Testing a trial state with one node for a sum of exponentials

(a) A particle in three dimensions has H = −∇² + V with V = −20e^(−r) + 4e^(−2r) (ħ²/2m = 1). E₀ < E₁ < … are its levels among s states. On u = rψ, with u(0) = 0, H acts as −u″ + Vu. Put z = 1 − e^(−r) ∈ (0, 1), so that z′ = 1 − z and V = −16 + 12z + 4z². The state u = (z − 11/20)φ with φ = z e^(−r) has as many nodes as the eigenfunction of E₁, and mean energy C. Prove or refute the claim E₁ ≤ C.
(b) As in (a), with V = −60e^(−r) + 4e^(−2r) (which becomes −56 + 52z + 4z²), u = (z − 3/8)φ in place of (z − 11/20)φ and φ = z e^(−2r).

Bounds are rounded outwards (lower ones down, upper ones up), and C is rounded towards E₁. Gaps and percentages come from the rounded numbers as printed.

(a) The variational principle covers the trial state only if it is orthogonal to the exact lowest state. Here u′/φ = −11/(20z) + 31/10 − 3z. Averaging over the normalized φ², ⟨zⁿ⁺¹⟩/⟨zⁿ⟩ = (n + 3)/(n + 5), so ⟨1/z²⟩ = 6, ⟨1/z⟩ = 2, ⟨z⟩ = 3/5, ⟨z²⟩ = 2/5, ⟨z³⟩ = 2/7 and ⟨z⁴⟩ = 3/14. Then
  norm = ⟨121/400 − 11z/10 + z²⟩ = 121/400 − 33/50 + 2/5 = 17/400
  kinetic = ⟨121/(400z²) − 341/(100z) + 1291/100 − 93z/5 + 9z²⟩ = 363/200 − 341/50 + 1291/100 − 279/25 + 18/5 = 69/200
  potential = ⟨−121/25 + 2123z/100 − 2799z²/100 + 38z³/5 + 4z⁴⟩ = −121/25 + 6369/500 − 2799/250 + 76/35 + 6/7 = −943/3500
so C = (69/200 − 943/3500)/(17/400) = 1058/595 > 1.77.

Let ξ = P exp(−∫W dr) have one node. States that vanish at ξ's node form a subspace of codimension one, on which Barta's argument works on each side, so E₁ ≥ inf U with U = Hξ/ξ = V + W′ − W² + (2WP′ − P″)/P. W is chosen to cancel the pole, and primes mean d/dr. Take P = z − 5/8 and W = −255/(256z) − 5/8 + 11z/4. Then
  2WP′ − P″ = −255/(128z) + 223/128 + 23z/4 − 11z²/2 = (51/(16z) + 37/16 − 11z/2)(z − 5/8)
  V + W′ − W² = 255/(65536z²) − 2295/(1024z) − 4179/512 + 203z/16 − 57z²/16
  U = 255/(65536z²) + 969/(1024z) − 2995/512 + 115z/16 − 57z²/16
  z²(U + 51/40) = 255/65536 + 969z/1024 − 11711z²/2560 + 115z³/16 − 57z⁴/16 = (1 − z)[(57/16)z(z − 29/57)² + 17/5120 + 4007z/145920] + 187/327680 ≥ 0
so E₁ ≥ −51/40 > −1.28.

A second Ritz value is always an upper bound. Take φ = z e^(−r/2) and the orthogonal χ = (z − 3/4)φ. Matrix elements are taken as (g, Hh) = ∫(g′h′ + Vgh). Averaging over the normalized φ², ⟨zⁿ⁺¹⟩/⟨zⁿ⟩ = (n + 3)/(n + 4), so ⟨1/z²⟩ = 3, ⟨1/z⟩ = 3/2, ⟨z⟩ = 3/4, ⟨z²⟩ = 3/5, ⟨z³⟩ = 1/2 and ⟨z⁴⟩ = 3/7. Then
  (φ, Hφ) = ⟨1/z² − 3/z − 55/4 + 12z + 4z²⟩ = 3 − 9/2 − 55/4 + 9 + 12/5 = −77/20
  (φ, Hχ) = ⟨−3/(4z²) + 17/(4z) + 77/16 − 85z/4 + 9z² + 4z³⟩ = −9/4 + 51/8 + 77/16 − 255/16 + 27/5 + 2 = 2/5
  (χ, Hχ) = ⟨9/(16z²) − 75/(16z) + 289/64 + 121z/8 − 51z²/2 + 6z³ + 4z⁴⟩ = 27/16 − 225/32 + 289/64 + 363/32 − 153/10 + 3 + 12/7 = −157/2240
  ‖χ‖² = ⟨9/16 − 3z/2 + z²⟩ = 9/16 − 9/8 + 3/5 = 3/80
The Ritz values solve (E + 77/20)(E + 157/84) = 64/15, so E₀ ≤ −1201/420 − √((104/105)² + 64/15) < −5.15 and E₁ ≤ −1201/420 + √((104/105)² + 64/15) < −0.56. That is less than C, so the claim is true here.

So −1.28 ≤ E₁ ≤ −0.56, a gap of 16% of the spacing E₁ − E₀ (4.46). Numerically (uncertified) E₁ ≈ −1.146. On the same scale the lower bound misses it by 3.0%, and the upper by 13%.

(b) Here u′/φ = −3/(8z) + 25/8 − 4z. Averaging over the normalized φ², ⟨zⁿ⁺¹⟩/⟨zⁿ⟩ = (n + 3)/(n + 7), so ⟨1/z²⟩ = 15, ⟨1/z⟩ = 3, ⟨z⟩ = 3/7, ⟨z²⟩ = 3/14, ⟨z³⟩ = 5/42 and ⟨z⁴⟩ = 1/14. Then
  norm = ⟨9/64 − 3z/4 + z²⟩ = 9/64 − 9/28 + 3/14 = 15/448
  kinetic = ⟨9/(64z²) − 75/(32z) + 817/64 − 25z + 16z²⟩ = 135/64 − 225/32 + 817/64 − 75/7 + 24/7 = 125/224
  potential = ⟨−63/8 + 789z/16 − 1511z²/16 + 49z³ + 4z⁴⟩ = −63/8 + 2367/112 − 4533/224 + 35/6 + 2/7 = −577/672
so C = (125/224 − 577/672)/(15/448) = −404/45 > −9.0.

Take P = z − 2/5 and W = 39z/8 − 49/(50z). Then
  2WP′ − P″ = −49/(25z) + 74/25 + 35z/4 − 39z²/4 = (49/(10z) + 97/20 − 39z/4)(z − 2/5)
  V + W′ − W² = 49/(2500z²) − 49/(50z) − 4157/100 + 377z/8 − 1265z²/64
  U = 49/(2500z²) + 98/(25z) − 918/25 + 299z/8 − 1265z²/64
  z²(U + 607/40) = 49/2500 + 98z/25 − 4309z²/200 + 299z³/8 − 1265z⁴/64 = z(1 − z)[(1265/64)(z − 49/110)² + 953/70400] + (49/2500 − z/64) ≥ 0
so E₁ ≥ −607/40 > −15.2.

Take φ = z e^(−3r/2) and the orthogonal χ = (z − 1/2)φ. Averaging over the normalized φ², ⟨zⁿ⁺¹⟩/⟨zⁿ⟩ = (n + 3)/(n + 6), so ⟨1/z²⟩ = 10, ⟨1/z⟩ = 5/2, ⟨z⟩ = 1/2, ⟨z²⟩ = 2/7, ⟨z³⟩ = 5/28 and ⟨z⁴⟩ = 5/42. Then
  (φ, Hφ) = ⟨1/z² − 5/z − 199/4 + 52z + 4z²⟩ = 10 − 25/2 − 199/4 + 26 + 8/7 = −703/28
  (φ, Hχ) = ⟨−1/(2z²) + 9/(2z) + 131/8 − 293z/4 + 50z² + 4z³⟩ = −5 + 45/4 + 131/8 − 293/8 + 100/7 + 5/7 = 1
  (χ, Hχ) = ⟨1/(4z²) − 13/(4z) + 1/16 + 185z/4 − 379z²/4 + 48z³ + 4z⁴⟩ = 5/2 − 65/8 + 1/16 + 185/8 − 379/14 + 60/7 + 10/21 = −155/336
  ‖χ‖² = ⟨1/4 − z + z²⟩ = 1/4 − 1/2 + 2/7 = 1/28
The Ritz values solve (E + 703/28)(E + 155/12) = 28, so E₀ ≤ −1597/84 − √((128/21)² + 28) < −27.0 and E₁ ≤ −1597/84 + √((128/21)² + 28) < −10.9. That is less than C, so the claim is true here.

So −15.2 ≤ E₁ ≤ −10.9, a gap of 29% of the spacing E₁ − E₀ (14.6). Numerically (uncertified) E₁ ≈ −13.48. On the same scale the lower bound misses it by 12%, and the upper by 18%.